Closed-form bounds for a benzenoid C₃₄H₂₀ hydrocarbon of eight rings in the Hubbard model

The molecule is C₃₄H₂₀, with the SMILES c1ccc2cc3c(ccc4ccc5c(ccc6ccc7ccc8ccccc8c7c65)c43)cc2c1. Its 34 carbons, numbered in that order, have one π orbital each, and the 41 bonds are 1–2–…–30, 32–33–34, 1–34, 4–33, 6–31, 7–32, 10–31, 13–30, 14–31, 17–30, 20–29 and 23–28. The Hamiltonian is H = −t Σ hᵢⱼ + U Σ nᵢ↑nᵢ↓, where hᵢⱼ = Σσ (c†ᵢσ cⱼσ + h.c.) hops along a bond. Here t = 1 and U = 1, so energies are in units of t.

We bracket E₀, the lowest energy of this finite lattice model with 34 π electrons, from the bond graph and its spectrum. Working figures are rounded, while bounds come from interval arithmetic.

Bounds are rounded outwards (lower ones down, upper ones up), and working figures to the nearest. Gaps and percentages come from the printed bounds.

The graph is bipartite, with the 17 atoms 1, 3, 5, 7, 9, 11, 13, 15, 17, 19, 21, 23, 25, 27, 29, 31 and 33 on one sublattice and 17 on the other, so by Lieb's theorem the ground state has spin 0. Its adjacency matrix A has no zero eigenvalues, and the eigenvalues are ±x, where y = x² solves y¹⁷ − 41y¹⁶ + 758y¹⁵ − … − 2209 = 0. So x = 2.5950, 2.4578, 2.2551, 2.0662, 1.8235, 1.6596, 1.5133, 1.4554, 1.3674, 1.2470, 1.1913, 1.0708, 0.9418, 0.7733, 0.6688, 0.5306 and 0.4221. Dropping the repulsion gives E₀ ≥ −2Σx ≥ −48.079.

At half filling the repulsion equals 0.5Σ(nᵢ − 1)². Give each atom all of its repulsion and half of each hop. Its d neighbours act as one orbital with hopping √d/2, so that star's lowest energy is 0.25 − √(0.0625 + d). With 20 of degree 2 and 14 of degree 3, E₀ ≥ −20×1.1862 − 14×1.5000 = −44.7240.

Langer and Mattis's bound splits H − 8.5 by spin, into two copies of Tσ + 0.25Σsᵢ(nᵢσ − ½), where Tσ is one spin's hopping and sᵢ = 2nᵢ,−σ − 1 = ±1 is conserved. With s the diagonal matrix of those signs, each is at least −½tr√(A² + 0.0625 − 0.25(As + sA)). Changing sign on one sublattice reverses only the last term, so by concavity it can be dropped:
E₀ ≥ 8.5 − tr√(A² + 0.0625) ≈ 8.5 − 2(2.6070 + 2.4705 + 2.2689 + 2.0813 + 1.8406 + 1.6783 + 1.5338 + 1.4767 + 1.3901 + 1.2718 + 1.2172 + 1.0996 + 0.9744 + 0.8127 + 0.7140 + 0.5865 + 0.4906) = −40.5280, and the certified bound is E₀ ≥ −40.529.

From above, the free determinant has double occupancy 1/4 on each atom, so E₀ ≤ 8.5 − 2Σx ≤ −39.578.

The free determinant Φ can also be mixed with Σ(nᵢ↑ − ½)(nᵢ↓ − ½)Φ. Φ's bond orders pᵢⱼ = (sign A)ᵢⱼ run from 0.469 on 6–31 to 0.775 on 8–9. Before rounding, they have Σp⁴ = 5.732 over all pairs and Σp³ = 8.872 over bonds. By Wick's theorem the new state has norm² v = (34 + 2×5.732)/16 = 2.842, and lies (48.078 + 2×8.872)/(4v) = 5.790 above Φ. This two-state mixture has about −39.578 + 2.895 − √(2.895² + v), and gives E₀ ≤ −40.033.

With the two-state mixture, −40.529 ≤ E₀ ≤ −40.033, a gap of 1.2% of that state's binding energy from separate atoms. Redoing the closed-form constructions at other U gives:

U | E₀ ≥ | ≤ free determinant | ≤ two-state mixture | gap to the best of these
0.25 | −46.015 | −45.953 | −45.983 | 0.070%
0.5 | −44.071 | −43.828 | −43.948 | 0.28%
2 | −34.645 | −31.078 | −32.626 | 6.2%
3 | −30.020 | −22.578 | −25.509 | 18%
4 | −26.331 | −14.078 | −18.520 | 42%